Ir⁵³⁺ with a weaker or stronger exclusion principle

Ir⁵³⁺ (chromium-like iridium) has 24 electrons and a fixed nucleus, with H = Σᵢ(−½∇ᵢ² − 77/rᵢ) + W (continuum, nonrelativistic, atomic units), where W sums 1/rᵢⱼ over 276 pairs. Suppose that the electrons were fermions with g spin states: g = 2 is the real case, and g = 24 has the same lowest energy as bosons. Bound the lowest energy E(g) for g = 1, 2, 4, 6, 8 and 24.

Bounds on energies and on their ratios are rounded outwards (lower ones down, upper ones up). Gaps and percentages come from the printed numbers.

Without W, shell n holds gn² particles at −2964.5/n²:

g | shell populations | Σ 1/(2n²) | E(g) ≥
1 | 1, 4, 9, 10 | 29/16 | −10747
2 | 2, 8, 14 | 25/9 | −16470
4 | 4, 16, 4 | 38/9 | −25034
6 | 6, 18 | 21/4 | −31128
8 | 8, 16 | 6 | −35574
24 | 24 | 12 | −71148

Smearing the 24 electrons to Gaussians of width s lowers their repulsion, and their difference from a screening charge (charges q shaped like exp(−r²/a²)) has a positive Coulomb energy. Dropping that square gives Onsager's inequality W ≥ Σᵢu(rᵢ) − D, with u(r) = maxₛ[Σq erf(r/√(a² + s²))/r − 1/(√(2π)s)] and D = ΣΣqq′/√(π(a² + a′²)). That leaves independent electrons, whose lowest levels we add up. This holds for every g, with g(2l + 1) places in each level of −½∇² − 77/r + u.

For g = 1, (q, a) = (1, 0.026), (3.1, 0.058), (7.8, 0.13), (12, 0.3) gives D ≤ 1278.11 and, per electron, the lower bounds 1s −2787.85, 2s −600.48, 2p³ −592.80, 3s −229.73, 3p³ −225.51, 3d⁵ −217.27, 4s −116.45, 4p³ −114.25, 4d⁵ −110.12, 4f −104.79, so E(1) ≥ −8273.93 − 1278.11 ≥ −9553. Hartree–Fock for 1s 2s 2p³ 3s 3p³ 3d⁵ 4s 4p³ 4d⁵ 4f gives E(1) ≤ −9465.

For g = 2, (q, a) = (1.9, 0.02), (6.6, 0.059), (15.2, 0.16) gives D ≤ 2035.66 (the unrounded sum of self-energies near 72.0, 295, 576 and cross terms near 227, 202, 664) and, per electron, the lower bounds 1s² −2696.54, 2s² −552.49, 2p⁶ −538.14, 3s² −210.04, 3p⁶ −203.63, 3d⁶ −192.08, so E(2) ≥ −12521.24 − 2035.66 ≥ −14557. Hartree–Fock for [Ar] 3d⁶ gives E(2) ≤ −14371.

For g = 4, (q, a) = (1.9, 0.013), (3.1, 0.03), (13, 0.067), (5.9, 0.17) gives D ≤ 3225.03 and, per electron, the lower bounds 1s⁴ −2565.76, 2s⁴ −503.79, 2p¹² −479.39, 3s⁴ −197.53, so E(4) ≥ −18821.00 − 3225.03 ≥ −22047. Hartree–Fock for 1s⁴ 2s⁴ 2p¹² 3s⁴ gives E(4) ≤ −21690.

For g = 6, (q, a) = (1.7, 0.011), (3.5, 0.02), (10.5, 0.057), (8.3, 0.095) gives D ≤ 4129.43 and, per electron, the lower bounds 1s⁶ −2483.76, 2s⁶ −478.55, 2p¹² −449.77, so E(6) ≥ −23171.10 − 4129.43 ≥ −27301. Hartree–Fock for 1s⁶ 2s⁶ 2p¹² gives E(6) ≤ −26820.

For g = 8, (q, a) = (2.2, 0.01), (4.8, 0.02), (8.6, 0.057), (8.4, 0.096) gives D ≤ 4546.54 and, per electron, the lower bounds 1s⁸ −2436.87, 2s⁸ −473.85, 2p⁸ −444.07, so E(8) ≥ −26838.32 − 4546.54 ≥ −31385. Hartree–Fock for 1s⁸ 2s⁸ 2p⁸ gives E(8) ≤ −30814.

For g = 24, (q, a) = (2.9, 0.0081), (12.8, 0.016), (8.3, 0.032) gives D ≤ 11867.35 (the unrounded sum of self-energies near 414, 4085, 859 and cross terms near 2336, 823, 3351) and, per electron, the lower bounds 1s²⁴ −2011.11, so E(24) ≥ −48266.64 − 11867.35 ≥ −60134. Hartree–Fock for 1s²⁴ gives E(24) ≤ −58572. By hand, 24 copies of exp(−ζr) with ζ = 77 − 5 × 23/16 = 69.8125 give −24ζ²/2 ≤ −58485.

Each gap, split by evaluating the steps in the determinant, against its exchange and self-interaction energy X (uncertified):

g | gap | gap/upper bound's size | smearing loss | dropped square | the rest | X | gap/X
1 | 88 | 0.93% | 33 | 53 | 2 | 161 | 0.55
2 | 186 | 1.3% | 84 | 101 | 1 | 206 | 0.90
4 | 357 | 1.6% | 164 | 190 | 3 | 260 | 1.4
6 | 481 | 1.8% | 221 | 256 | 4 | 300 | 1.6
8 | 571 | 1.9% | 259 | 308 | 4 | 315 | 1.8
24 | 1562 | 2.7% | 660 | 891 | 11 | 516 | 3.0

Thomas–Fermi theory would make E proportional to g^(2/3), which ratios of the bounds can test.

g | (g/2)^(2/3) | E(g)/E(2), certified | that scaling is
1 | 0.630 | 0.650 to 0.665 | too small
4 | 1.587 | 1.490 to 1.535 | too large
6 | 2.080 | 1.842 to 1.900 | too large
8 | 2.520 | 2.116 to 2.184 | too large
24 | 5.241 | 4.023 to 4.185 | too large

So the exclusion principle costs Ir⁵³⁺ between 44015 and 45763 hartree.